Ground-state bootstrap of three planar rotors with dipole-like coupling

The angles φⱼ have period 2π, and nⱼ = −i ∂/∂φⱼ has no cut-off. H = n₁² + n₂² + n₃² + V, with
  V = −6 cos(φ₁ + φ₃) − 2 cos(φ₁ − φ₃) − 6 cos(φ₂ + φ₃) − 2 cos(φ₂ − φ₃) − 6 cos 2φ₃.
Bound the ground energy E₀ on both sides.

Bounds are rounded outwards (lower ones down, upper ones up). Gaps and growth factors come from the printed numbers.

The ground state is invariant under (φ₁, φ₂, φ₃) → (−φ₁, −φ₂, −φ₃), (φ₁, φ₂, φ₃) → (φ₁ + π, φ₂ + π, φ₃ + π) and (φ₁, φ₂) → (φ₂, φ₁). For an angle θ, write i[H, θ] = 2κm with [θ, m] = i, and V′ = i[m, V]. The stationarity of m sin tθ is the recursion 2κt⟨m cos tθ m⟩ = ⟨V′ sin tθ⟩ − ½κt³⟨cos tθ⟩. For instance, at t = 1:
  θ = φ₁ + φ₃: κ = 2, m = 0.5n₁ + 0.5n₃, V′ = 6 sin(φ₁ + φ₃) + 3 sin(φ₂ + φ₃) − sin(φ₂ − φ₃) + 6 sin 2φ₃
    ⟨m cos θ m⟩ = 0.75 + 0.125⟨cos(φ₁ + φ₂)⟩ − 0.25⟨cos(φ₁ + φ₃)⟩ + 0.75⟨cos(φ₁ − φ₃)⟩ + 0.375⟨cos(φ₁ − φ₂)⟩ − 0.75⟨cos(2φ₁ + 2φ₃)⟩ − 0.375⟨cos(φ₁ + φ₂ + 2φ₃)⟩ − 0.75⟨cos(φ₁ + 3φ₃)⟩ − 0.125⟨cos(φ₁ − φ₂ + 2φ₃)⟩
  θ = φ₁ − φ₃: κ = 2, m = 0.5n₁ − 0.5n₃, V′ = 2 sin(φ₁ − φ₃) − 3 sin(φ₂ + φ₃) + sin(φ₂ − φ₃) − 6 sin 2φ₃
    ⟨m cos θ m⟩ = 0.25 + 0.375⟨cos(φ₁ + φ₂)⟩ + 0.75⟨cos(φ₁ + φ₃)⟩ − 0.25⟨cos(φ₁ − φ₃)⟩ + 0.125⟨cos(φ₁ − φ₂)⟩ − 0.25⟨cos(2φ₁ − 2φ₃)⟩ − 0.125⟨cos(φ₁ + φ₂ − 2φ₃)⟩ − 0.75⟨cos(φ₁ − 3φ₃)⟩ − 0.375⟨cos(φ₁ − φ₂ − 2φ₃)⟩

For a real periodic F, H is the local energy ε = (H exp F)/exp F plus a positive form in the operators ∂ⱼ − ∂ⱼF. Take
  F = cos(φ₁ + φ₃) + 0.7 cos(φ₁ − φ₃) + cos(φ₂ + φ₃) + 0.7 cos(φ₂ − φ₃) + 0.2 cos 2φ₃
  ∂₁F = −sin(φ₁ + φ₃) − 0.7 sin(φ₁ − φ₃)
  ∂₂F = −sin(φ₂ + φ₃) − 0.7 sin(φ₂ − φ₃)
  ∂₃F = −sin(φ₁ + φ₃) + 0.7 sin(φ₁ − φ₃) − sin(φ₂ + φ₃) + 0.7 sin(φ₂ − φ₃) − 0.4 sin 2φ₃
  ε = −3.06 − 1.4 cos(φ₁ + φ₂) − 4.28 cos(φ₁ + φ₃) − cos(φ₁ − φ₃) − 1.49 cos(φ₁ − φ₂) − 4.28 cos(φ₂ + φ₃) − cos(φ₂ − φ₃) − 5.2 cos 2φ₃ + cos(2φ₁ + 2φ₃) + 0.49 cos(2φ₁ − 2φ₃) + cos(φ₁ + φ₂ + 2φ₃) + 0.49 cos(φ₁ + φ₂ − 2φ₃) + 0.4 cos(φ₁ + 3φ₃) + 0.28 cos(φ₁ − 3φ₃) + 0.7 cos(φ₁ − φ₂ + 2φ₃) + 0.7 cos(φ₁ − φ₂ − 2φ₃) + cos(2φ₂ + 2φ₃) + 0.49 cos(2φ₂ − 2φ₃) + 0.4 cos(φ₂ + 3φ₃) + 0.28 cos(φ₂ − 3φ₃) + 0.08 cos 4φ₃
A sum of squares proves ε ≥ −14.83, so E₀ ≥ −14.83.

At level L, an operator O combines products of up to L of V's exponentials, and of up to L − 1 with one nⱼ. Every state has ⟨O†O⟩ ≥ 0, and the ground state is stationary and has ⟨O†[H, O]⟩ ≥ 0 too. The least and greatest ⟨H⟩ that they allow bound E₀, by exactly checked semidefinite duals. The gap is from the lower bound to the best trial energy, relative to the zero-point energy, E₀ − min V ≈ 7.97.

L | operators | lower, from ⟨O†O⟩ alone | lower | upper | gap | seconds
1 | 14 | −14.66 | −14.56 | none | 0.067 | 0.1
2 | 78 | −14.054 | −14.0342 | −12.40 | 6.1×10⁻⁴ | 3

Trial states give E₀ ≤ −13.958 (a product state) and E₀ ≤ −14.0293 (all |nⱼ| ≤ 13). With constraints left out at level 2:

restriction | lower | distance from the best trial energy grows by
⟨O†[H, O]⟩ ≥ 0 only at level 1, stationarity kept | −14.052 | ×4.6
no product of two exponentials | −14.061 | ×6.5
no new operator uses φ₁ + φ₃ or φ₂ + φ₃ | −14.056 | ×5.4
no new operator uses φ₁ − φ₃ or φ₂ − φ₃ | −14.047 | ×3.6
no new operator uses 2φ₃ | −14.0373 | ×1.6

The constraints bound other means too. The last two columns are uncertified.

mean of | certified at level 2, with ⟨H⟩ ≤ the trial energy | an optimum of ⟨O†O⟩ ≥ 0 at level 1 | product state
cos(φ₁ − φ₃) | [0.7945, 0.7965] | 0.80 | 0.82
cos(φ₁ + φ₃) | [0.8307, 0.8318] | 0.83 | 0.82
cos 2φ₃ | [0.7707, 0.7723] | 0.78 | 0.78
n₁² | [0.8891, 0.8966] | 0.75 | 0.90
n₁n₂ | [−0.0162, −0.0087] | −0.014 | 0 within 10⁻⁴
n₃² | [1.968, 1.979] | 1.65 | 1.99

The harmonic approximation min V + ½Σω, with min V ≈ −22 and ω ≈ 3.75, 4, 9.05, gives −13.6, which is provably too high.